Free energy of the two-species Widom–Rowlinson gas on a two-dimensional net with coordination 7

The infinite net has sites A and B in each cell (x,y). The bonds are A–A(0,1), A–B, A–B(1,0), A–B(0,−1), A–B(0,1), A–B(1,−1), B–B(0,1) and their translates, where a bare letter means cell 0. Each site is empty (0, with n = 0) or holds a particle a or b (n = 1). cᵢⱼ is 1 for two particles of different species and otherwise 0. The Boltzmann weight has a factor (1 − cᵢⱼ) for each bond and (1/4)^nᵢ for each site. Z sums these weights on a box of N sites with free boundaries. Bound p = lim (ln Z)/N, which is −βf per site.

Bounds are rounded outwards (lower ones down, upper ones up). Gaps and percentages come from the printed numbers, unless stated otherwise.

Give the states 0, a, b independent probabilities (4/5, 1/5, 0) on every site, which breaks no exclusion. By Gibbs–Bogoliubov, p is at least any state's entropy plus its mean log weight, here 0.5004 + (1/5) ln(1/4), so p ≥ 0.2231.

Order the sites by y, then x, then letter, and write the weight as a product of one factor W per site, which depends on that site and on a few earlier ones, its shield. Summing over the last site turns its W into a number R(shield), and so on backwards, so each site multiplies Z by between min R and max R. Moving a positive factor from some sites in one W to their translates in another leaves p unchanged, and can make R more even. Each site is numbered 0, and its shield 1, 2, … is the first k of its list, but always includes those before the semicolon, with which it interacts.
A: B(1,−1), B(0,−1), A(0,−1); A(−1,0), A(1,−1), B(−1,0), B(2,−1), A(2,−1), B(−2,0)
B: A, A(−1,0), B(0,−1), A(0,−1); B(−1,0), A(1,−1), B(1,−1), B(2,−1), B(−2,0)
Shield states are listed up to permuting the species. States that break an exclusion within the shield cannot occur, and are left out.

With nothing moved, only the sites that interact with site 0 matter.
A: With the exclusion already obeyed on 1–3 and 2–3, W = (1 − c₀₁)(1 − c₀₂)(1 − c₀₃) · (1/4)^n₀, so R(000) = 1 + 2×1/4 = 3/2, R(ab0) = 1, and otherwise R = 5/4.
B: With the exclusion already obeyed on 1–3, 2–3, 1–4 and 3–4, W = (1 − c₀₁)(1 − c₀₂)(1 − c₀₃)(1 − c₀₄) · (1/4)^n₀, so R(0000) = 1 + 2×1/4 = 3/2, R(0a0b) = R(ab00) = R(ab0a) = 1, and otherwise R = 5/4.
Hence 1 × 1 ≤ e^(2p) ≤ 3/2 × 3/2, and 0.000 ≤ p ≤ 0.406.

At k = 3, move factors from 2 of A to 0 of B and 2 of B to 0 of A.
A: With the exclusion already obeyed on 1–3 and 2–3, W = (1 − c₀₁)(1 − c₀₂)(1 − c₀₃) · (1/4)^n₀ · (6/5)^(−n₀ + n₂), so R(000) = 1 + 2×5/24 = 17/12, R(00a) = R(a00) = R(a0a) = 1 + 5/24 = 29/24, R(ab0) = 6/5, and otherwise R = 29/20.
B: With the exclusion already obeyed on 1–3, 2–3, 1–4 and 3–4, W = (1 − c₀₁)(1 − c₀₂)(1 − c₀₃)(1 − c₀₄) · (1/4)^n₀ · (5/6)^(n₀ − n₂), so R(0000) = 1 + 2×5/24 = 17/12, R(000a) = R(00a0) = R(00aa) = R(a000) = R(a00a) = R(a0a0) = R(a0aa) = 1 + 5/24 = 29/24, R(0a0b) = R(ab00) = R(ab0a) = 6/5, and otherwise R = 29/20.
Hence 6/5 × 6/5 ≤ e^(2p) ≤ 29/20 × 29/20, and 0.182 ≤ p ≤ 0.372.

Next, arbitrary moved factors are optimized for each side separately, the lower one by a local search. The upper bound is then the Markov entropy decomposition, which replaces the entropy per site by that of a site given its shield. Gaps are relative to Δ ≈ 0.289, the midpoint of the best bounds.
k | shield states | p ≥ | p ≤ | gap/Δ | time
3 | 28 | 0.275 | 0.312 | 13% | 0.2 s
4 | 40 | 0.278 | 0.312 | 12% | 0.3 s
5 | 95 | 0.2849 | 0.2928 | 2.7% | 0.3 s
6 | 254 | 0.2864 | 0.2916 | 1.8% | 0.7 s
7 | 529 | 0.2885 | 0.2903 | 0.62% | 2 s
8 | 1,274 | 0.28895 | 0.28976 | 0.28% | 10 s
9 | 3,820 | 0.28900 | 0.28971 | 0.25% | 25 s

Adding A(1,−1) for A and B(−1,0) for B at k = 5 divides the gap by 4.3, while adding A(−1,0) for A at k = 4 removes 8.1% of it. The Bethe approximation, 0.2850, lies 1.4% of Δ below the best lower bound. At k = 7, the upper bound is 0.406 with nothing moved, 0.3545 with one-site factors, 0.2933 with pairs, 0.2908 with triples and 0.2903 with four-site factors, as with all factors. Leaving one site that doesn't interact with site 0 out of a k = 7 shield raises the unrounded upper bound by these shares of Δ: for A, A(−1,0) 3.4%, A(1,−1) 3.3%, B(−1,0) 0.40%, B(2,−1) 0.17%; for B, B(−1,0) 3.0%, A(1,−1) 0.16%, B(1,−1) 0.24%.

The local distribution that attains the k = 9 upper bound has, uncertified, ⟨nᵢ⟩ = 0.200, against 0.200 in the product state. With the weight (1/4)^(nᵢ) changed to w^(nᵢ), w = 5/22 gives p ≤ 0.27118 and w = 11/40 gives p ≤ 0.30926. As p is convex in ln w, with slope ⟨nᵢ⟩, chords to p ≥ 0.28900 prove 0.186 ≤ ⟨nᵢ⟩ ≤ 0.213, averaged over sites. For the entropy s = p − ⟨nᵢ⟩ ln(1/4) that means 0.546 ≤ s ≤ 0.585, out of ln 3 = 1.099.